Order of two Bloch levels at Γ in an orthorhombic lattice with space group Pnma

A particle in the infinite continuum has H = −∇² + V, with

V = 2 C₁ − 2.5 C₂ + 2 C₃
C₁ = sin y sin z
C₂ = sin x sin y cos z
C₃ = cos x cos 2y cos z

The coordinates are the phases bᵢ·r of the cell's reciprocal basis, so ∇² = ∂x² + 0.75∂y² + 1.25∂z², with energies in units of ħ²b₁²/2m. Reciprocal vectors G = (h, j, l) have integer entries, and |G|² = h² + 0.75j² + 1.25l².

At Bloch vector k = (0, 0, 0), sector A is even under (x, y, z) → (x + π, y, −z + π), and odd under (x, −y + π, z) and (−x, y + π, −z). Sector B is even under (x, −y + π, z) and (x + π, −y + π, −z + π), and odd under (−x + π, y + π, z + π). Bound their lowest levels, E_A and E_B, and Δ = E_B − E_A.

Bounds are rounded outwards (lower ones down, upper ones up). Percentages and bounds on Δ come from the printed numbers.

Term by term V ≥ −(2×1 + 2.5×1 + 2×1) = −6.5, and subdividing the cell proves V ≥ v = −3.78.

Sector A has symmetrized waves of kinetic energy 0.75, 3, 4.25, …, of which eleven are needed.

function | kinetic energy t | mean square
f₁ = cos y | 0.75 | 1/2
f₂ = cos x cos y cos z | 3 | 1/8
f₃ = sin 2y sin z | 4.25 | 1/4
f₄ = sin x sin 2y cos z | 5.25 | 1/8
f₅ = cos y cos 2z | 5.75 | 1/4
f₆ = sin x cos y sin 2z | 6.75 | 1/8
f₇ = cos 3y | 6.75 | 1/2
f₈ = cos x cos 3y cos z | 9 | 1/8
f₉ = cos 3y cos 2z | 11.75 | 1/4
f₁₀ = sin x cos 3y sin 2z | 12.75 | 1/8
f₁₁ = cos x sin 4y sin 2z | 18 | 1/8

C₁f₁ = (1/2) f₃
C₂f₁ = (1/2) f₄
C₃f₁ = (1/2) f₂ + (1/2) f₈
Vf₁ = f₂ + f₃ − 1.25 f₄ + f₈
C₁f₃ = (1/4) f₁ − (1/4) f₅ − (1/4) f₇ + (1/4) f₉
C₂f₃ = (1/4) f₆ − (1/4) f₁₀
C₃f₃ = (1/4) f₁₁
Vf₃ = 0.5 f₁ − 0.5 f₅ − 0.625 f₆ − 0.5 f₇ + 0.5 f₉ + 0.625 f₁₀ + 0.5 f₁₁

So f₁ has energy θ = 0.75, and squared couplings (after normalization) w₂ = 1²/4 = 0.25, w₃ = 1²/2 = 0.5, w₄ = 1.25²/4 = 0.390625 and w₈ = 1²/4 = 0.25. Orthogonal to f₁ and f₃, H ≥ t + v ≥ 3 − 3.78 = −0.78. So E = −0.96 is a lower bound if the Schur complement of H − E on f₁ and f₃ is nonnegative. Each other function lowers that by at most the product of its couplings over t + v − E, which leaves 1/2 × [[a, b], [b, c]], with
a = 1.71 − 0.25/0.18 − 0.390625/2.43 − 0.25/6.18 ≥ 0.119
c = 2.605 − 0.125/2.93 − (89/256)/3.93 − 0.125/8.93 − (25/256)/9.93 − 0.0625/15.18 ≥ 2.445
b = 0.5
As a > 0 and ac ≥ b², E_A ≥ −0.96. From above, f₁ + u f₃ has energy (0.75 + u + 2.125 u²)/(1 + 0.5 u²), and u = −0.27 gives E_A ≤ 0.62.

Sector B starts at t = 0.75, 1.25, 2.25, …, of which ten are needed.

function | t | mean square
g₁ = sin y | 0.75 | 1/2
g₂ = sin z | 1.25 | 1/2
g₃ = sin x cos z | 2.25 | 1/4
g₄ = cos x sin y cos z | 3 | 1/8
g₅ = cos 2y sin z | 4.25 | 1/4
g₆ = sin x cos 2y cos z | 5.25 | 1/8
g₇ = sin y cos 2z | 5.75 | 1/4
g₈ = sin x sin y sin 2z | 6.75 | 1/8
g₉ = cos x sin 3y cos z | 9 | 1/8
g₁₀ = cos x cos 2y sin 2z | 9 | 1/8

C₁g₁ = (1/2) g₂ − (1/2) g₅
C₂g₁ = (1/2) g₃ − (1/2) g₆
C₃g₁ = −(1/2) g₄ + (1/2) g₉
Vg₁ = g₂ − 1.25 g₃ − g₄ − g₅ + 1.25 g₆ + g₉
C₁g₂ = (1/2) g₁ − (1/2) g₇
C₂g₂ = (1/2) g₈
C₃g₂ = (1/2) g₁₀
Vg₂ = g₁ − g₇ − 1.25 g₈ + g₁₀

Here θ = 0.75, and w₂ = 1² = 1, w₃ = 1.25²/2 = 0.78125, w₄ = 1²/4 = 0.25, w₅ = 1²/2 = 0.5, w₆ = 1.25²/4 = 0.390625 and w₉ = 1²/4 = 0.25. Keeping g₁ and g₂, with E = −1.97 below 2.25 − 3.78:
a = 2.72 − 0.78125/0.44 − 0.25/1.19 − 0.5/2.44 − 0.390625/3.44 − 0.25/7.19 ≥ 0.381
c = 3.22 − 0.5/3.94 − 0.390625/4.94 − 0.25/7.19 ≥ 2.979
b = 1
As a > 0 and ac ≥ b², E_B ≥ −1.97. From above, g₁ + u g₂ has energy (0.75 + 2 u + 1.25 u²)/(1 + u²), and u = −0.78 gives E_B ≤ −0.03.

So far −2.59 ≤ Δ ≤ 0.93, which leaves the order open. Now let P project on a sector's n functions of least kinetic energy, listed above or not. Ritz's upper bound ignores the rest. Schur's lower bound keeps the couplings to them, but lowers V to −3.78 among them. Aronszajn's lowers W = V + 3.78 ≥ 0 to WP(PWP)⁻¹PW, and also bounds the second level, which Temple's inequality needs.

sector | n | Ritz (upper) | Schur | Aronszajn | Temple | (upper − best lower)/splitting | time
A | 1 | 0.75 | −0.99 | −0.89 | no bound | 179% | 6 ms
A | 3 | 0.52 | 0.17 | 0.19 | −1.06 | 36% | 4 ms
A | 7 | 0.440 | 0.365 | 0.370 | 0.248 | 7.6% | 5 ms
A | 16 | 0.4048 | 0.3987 | 0.3988 | 0.3794 | 0.65% | 7 ms
A | 36 | 0.40065 | 0.40035 | 0.40035 | 0.39850 | 0.033% | 9 ms
A | 80 | 0.4004068 | 0.4004029 | 0.4004029 | 0.4003584 | 0.00043% | 21 ms
B | 1 | 0.75 | −2.91 | −2.57 | no bound | 362% | 5 ms
B | 3 | −0.23 | −1.16 | −1.03 | no bound | 87% | 5 ms
B | 7 | −0.36 | −0.68 | −0.63 | −1.17 | 29% | 6 ms
B | 16 | −0.481 | −0.535 | −0.531 | −0.661 | 5.5% | 5 ms
B | 36 | −0.5151 | −0.5168 | −0.5168 | −0.5276 | 0.19% | 10 ms
B | 80 | −0.516467 | −0.516481 | −0.516480 | −0.516637 | 0.0014% | 21 ms

Hence −0.9168868 ≤ Δ ≤ −0.9168699, and B is lower. Among all the levels at this k (uncertified), E_A is band 6 and E_B is band 2.

First-order perturbation theory gives Δ = 0, missing the splitting. Second order gives 0.75 − 0.25/2.25 − 0.5/3.5 − 0.390625/4.5 − 0.25/8.25 ≈ 0.379 for A, which is provably too low, by about 2.3% of |Δ|. For B it gives 0.75 − 1/0.5 − 0.78125/1.5 − 0.25/2.25 − 0.5/3.5 − 0.390625/4.5 − 0.25/8.25 ≈ −2.142, which is provably too low, by about 177% of |Δ|.

Against E_A ≈ 0.4004, at n = 7 the Ritz value, 0.4397, is 0.0393 too high and the Schur bound, 0.3655, is 0.0349 too low. The omitted part of the state has mean kinetic energy 8.9 and mean potential −0.04 (uncertified), where the bound assumes −3.78. Giving every omitted function the least of their kinetic energies, 6.75, makes the Schur bound 0.3053, which multiplies its error by 2.7. Using the floor −6.5 instead makes the Schur bound −0.1469, which multiplies its error by 16.